Necessary and sufficient conditions for the well e^(−r) + 4e^(−5r) to bind

In the continuum in three dimensions, H = −∇² − g v(r) (ħ = 1, mass ½), with v(r) = e^(−r) + 4e^(−5r). For angular momenta ℓ = 0, 1, 3, 5, 6, 7 and 12, bound the coupling at which the first bound state appears.

Bounds and their coefficients are rounded outwards (lower bounds down, sufficient couplings up). The table of lower bounds and the errors come from the printed numbers.

With t = ln r and λ = ℓ + ½, a sector binds exactly when some w(t), which stands for √r times the radial function, has ∫(w′² + λ²w²) dt < g∫q w² dt, where q = r²v. Hölder's inequality and the sharp Sobolev inequality on the line then require g^p I(p) ≥ C(2λ)^(2p−1), with I(p) = ∫q^p dt and C = p^p Γ(p)²/((p − 1)^(p−1) Γ(2p)) (Glaser–Martin–Grosse–Thirring). p = 1 is Bargmann's condition.

I(1) = ∫ [r e^(−r) + 4r e^(−5r)] dr = 1 + 4/25 = 29/25 = 1.16, so g ≥ 50λ/29
I(5/4) = ∫ r^(3/2) (e^(−r) + 4e^(−5r))^(5/4) dr ≈ 0.875985, so g ≥ 2.8665λ^(6/5)
I(3/2) = ∫ r²(e^(−r) + 4e^(−5r))^(3/2) dr ≈ 0.676627, so g ≥ 3.3134λ^(4/3)
I(2) = ∫ [r³e^(−2r) + 8r³e^(−6r) + 16r³e^(−10r)] dr = 3/8 + 1/27 + 6/625 = 56921/135000 ≈ 0.421637, so g ≥ 3.5565λ^(3/2)
I(3) = ∫ [r⁵e^(−3r) + 12r⁵e^(−7r) + 48r⁵e^(−11r) + 64r⁵e^(−15r)] dr = 40/243 + 1440/117649 + 5760/1771561 + 512/759375 ≈ 0.180774, so g ≥ 3.4150λ^(5/3)
I(4) = ∫ [r⁷e^(−4r) + 16r⁷e^(−8r) + 96r⁷e^(−12r) + 256r⁷e^(−16r) + 256r⁷e^(−20r)] dr = 315/4096 + 315/65536 + 35/31104 + 315/1048576 + 63/1250000 ≈ 0.0831869, so g ≥ 3.1950λ^(7/4)
I(6) = ∫ [r¹¹e^(−6r) + 24r¹¹e^(−10r) + 240r¹¹e^(−14r) + 1280r¹¹e^(−18r) + 3840r¹¹e^(−22r) + 6144r¹¹e^(−26r) + 4096r¹¹e^(−30r)] dr ≈ 0.0195235, so g ≥ 2.8752λ^(11/6)
p → ∞ is Hardy's bound. q peaks at r ≈ 1.99, where dq/dr = −r(r − 2)e^(−r) − 4r(5r − 2)e^(−5r) vanishes, and q ≤ 0.54209 gives g ≥ 1.8447λ².

The resulting lower bounds on g are:
ℓ | p = 1 | 5/4 | 3/2 | 2 | 3 | 4 | 6 | ∞
0 | 0.862 | 1.247 | 1.314 | 1.257 | 1.07 | 0.949 | 0.806 | 0.461
1 | 2.58 | 4.66 | 5.68 | 6.53 | 6.712 | 6.49 | 6.04 | 4.15
3 | 6.03 | 12.8 | 17.6 | 23.2 | 27.5 | 28.61 | 28.58 | 22.5
5 | 9.48 | 22.1 | 32.1 | 45.8 | 58.5 | 63.1 | 65.46 | 55.8
6 | 11.2 | 27.0 | 40.1 | 58.9 | 77.3 | 84.5 | 88.92 | 77.9
7 | 12.9 | 32.1 | 48.6 | 73.0 | 98.1 | 108.5 | 115.5 | 103
12 | 21.5 | 59.3 | 96.1 | 157 | 229 | 265 | 294 | 288

As v never rises, the s wave also needs √g ∫√v dr ≥ π/2 (Calogero–Cohn), and ∫√v dr ≈ 2.33051 gives g ≥ 0.45. Martin's s-wave condition is g² ∫v dr ∫r²v dr ≥ 1. Here ∫v dr = 1 + 4/5 = 9/5 = 1.8 and ∫r²v dr = 2 + 8/125 = 258/125 = 2.064, so g ≥ 0.51.

Any trial w gives a sufficient coupling, the left side's integral over the right's. Calogero's has a kink at r = R, and the Sobolev optimizers are smooth.
ℓ = 0: √min(r/R, R/r) with R = 1.7 gives 1/0.63376, or 1.58. √sech(ln(r/1.5)) gives (3π/8)/0.882923, or 1.3344.
ℓ = 1: min(r/R, R/r)^(3/2) with R = 1.8 gives 3/0.31311, or 9.59. sech²(3 ln(r/1.6)/4) gives (24/5)/0.701240, or 6.846.
ℓ = 3: min(r/R, R/r)^(7/2) with R = 1.9 gives 7/0.14945, or 46.9. sech³(7 ln(r/1.8)/6) gives (64/5)/0.441781, or 28.98.
ℓ = 5: min(r/R, R/r)^(11/2) with R = 1.9 gives 11/0.096969, or 113.5. sech⁵(11 ln(r/1.9)/10) gives (512/21)/0.370671, or 65.776.
ℓ = 6: min(r/R, R/r)^(13/2) with R = 2 gives 13/0.082477, or 157.7. sech⁸(13 ln(r/1.9)/16) gives (32768/935)/0.390183, or 89.82.
ℓ = 7: min(r/R, R/r)^(15/2) with R = 2 gives 15/0.071673, or 210. sech⁸(15 ln(r/1.9)/16) gives (98304/2431)/0.344721, or 117.306.
ℓ = 12: min(r/R, R/r)^(25/2) with R = 2 gives 25/0.043233, or 579. sech⁸(25 ln(r/2)/16) gives (163840/2431)/0.215260, or 313.1.

A validated node count gives the true thresholds, and relative errors are measured from the middle of its interval. The table has them for the better upper bound and for the best finite p above. Its last columns share out the latter's loss, unless that is negligible, between the two inequalities, in the true state (uncertified).
ℓ | between | upper bound's error | p | its error | Hölder's share | Sobolev's
0 | 1.33030 and 1.33031 | 0.31% | 3/2 | 1.2% | 80% | 20%
1 | 6.7987 and 6.7988 | 0.69% | 3 | 1.3% | 70% | 30%
3 | 28.856 and 28.857 | 0.43% | 4 | 0.85% | 68% | 32%
5 | 65.6775 and 65.6776 | 0.15% | 6 | 0.33% | 69% | 31%
6 | 89.621 and 89.622 | 0.22% | 6 | 0.78% | 61% | 39%
7 | 117.2545 and 117.2546 | 0.044% | 6 | 1.5% | 58% | 42%
12 | 310.75 and 310.76 | 0.75% | 6 | 5.4% | 55% | 45%